Random isotopes in a harmonic triangular lattice: the zero-point energy

Atoms of mass 1 (A) and 2 (B) on an infinite triangular lattice with A atoms on one sublattice and B atoms on the other two move in two dimensions. A spring along the unit vector d costs ½K(d·(x_i − x_j))², with K = 1 to first neighbours (3 springs per atom). Independently, with probability 1/2, each A atom has its mass multiplied by 1/2.
Bound the quantum ground-state energy per atom, e, with ħ = 1.

Bounds and ranges, including those in percent, are rounded outwards (lower ends down, upper ends up). Gaps and other percentages come from the printed bounds.

Let ξ = 1 or 2 be the factor on an A atom's inverse mass, so that ξ_k = ⟨ξᵏ⟩ = 3/2, 5/2, 9/2, 17/2. With D the force-constant matrix in mass-weighted coordinates, e = ½ tr √D per atom. This is 1.321265 to 1.321443 if every ξ = 1, and 1.553760 to 1.553988 if every ξ = 2. It is jointly concave in the ξ's and, as a trace norm, jointly convex in their square roots. By Jensen's inequality, the uniform crystal with ξ = 3/2 gives e ≤ 1.44724, and that with ξ = 1.457 ≤ ⟨√ξ⟩² gives e ≥ 1.43709. With Φ the force constants, D has the spectrum of D′ = √Φ M⁻¹ √Φ, which is linear in the ξ's. Raising one ξ lowers D′^(−1/2), and with it the slope of e in any other, so e is also concave in the probability. Two pure domains thus give e ≥ 1/2 × 1.321265 + 1/2 × 1.553760 ≥ 1.43751.

At most μ₀ = 2 modes per atom can have ω > 0. The moments μ_k = tr Dᵏ per atom are sums over closed walks on the atoms. Staying has the matrix weight Σ K ddᵀ/m, and stepping along a spring −K ddᵀ/m. Using one A atom j times brings a factor ξ_j:
μ₁ = 2 + 2ξ₁ = 5
μ₂ = 7/2 + 2ξ₁ + 6ξ₂ = 43/2
μ₃ = 27/4 + (39/8)ξ₁ + 9ξ₂ + 18ξ₃ = 1881/16
μ₄ = 55/4 + (97/8)ξ₁ + (45/2)ξ₂ + (5/8)ξ₁² + 36ξ₃ + 54ξ₄ = 22739/32

Now 2e sums ω over the modes, and μ_k sums ω²ᵏ. By Hölder's inequality, e ≤ ½√(μ₀μ₁) ≤ 1.5812 and e ≥ ½√(μ₁³/μ₂) ≥ 1.2056. Polynomials that are nonnegative for ω ≥ 0 and have no odd power beyond ω, summed over the modes, do better:
(ω − 1)²(ω − 2.5)²(ω² + 7ω + 14.75) = ω⁶ − 17ω⁴ + 138.1875ω² − 214.375ω + 92.1875 ≥ 0, so 428.75e ≤ 92.1875μ₀ + 138.1875μ₁ − 17μ₂ + μ₃, or e ≤ 1.4633.
ω(ω − 1.5)²(ω − 2.5)²(316ω³ + 2528ω² + 7201ω + 7680) = 316ω⁸ − 5597ω⁶ + 36387.25ω⁴ − 129135.9375ω² + 108000ω ≥ 0, so 216000e ≥ 129135.9375μ₁ − 36387.25μ₂ + 5597μ₃ − 316μ₄, or e ≥ 1.3740.

Such polynomials with n double roots need the moments up to μ_2n, and the best roots are Gauss nodes. The moments are exact, from an expansion in the fluctuations of ξ with the listed number of terms.
n | μ_2n/μ_(2n−1) | terms | e ≥ | e ≤ | gap/upper bound | seconds from n − 1 to n
2 | 6.04 | 669 | 1.379 | 1.462 | 5.7% | 0.006
3 | 6.46 | 2325 | 1.4176 | 1.4460 | 2.0% | 0.01
4 | 6.59 | 7431 | 1.4263 | 1.4411 | 1.0% | 0.03
5 | 6.63 | 22176 | 1.4317 | 1.4399 | 0.57% | 0.1
6 | 6.65 | 64095 | 1.4341 | 1.4388 | 0.33% | 0.4
8 | 6.67 | 500985 | 1.43583 | 1.43823 | 0.17% | 3
10 | 6.69 | 3733038 | 1.43675 | 1.43794 | 0.083% | 27
The moments haven't caught up with the lower bound from uniform crystals, and 1.43751 ≤ e ≤ 1.43794.

The random mixture lies at most 0.030% above two pure domains. At other probabilities, with n = 9 or the domains for the lower bound:
probability | μ₁ | μ₂ | e ≥ | e ≤ | excess over domains
0.1 | 4.2 | 13.5 | 1.34451 (domains) | 1.34502 | at most 0.038%
0.25 | 4.5 | 16.5 | 1.37938 (domains) | 1.37992 | at most 0.039%
0.75 | 5.5 | 26.5 | 1.49563 (domains) | 1.49616 | at most 0.036%
0.9 | 5.8 | 29.5 | 1.53051 (domains) | 1.53103 | at most 0.034%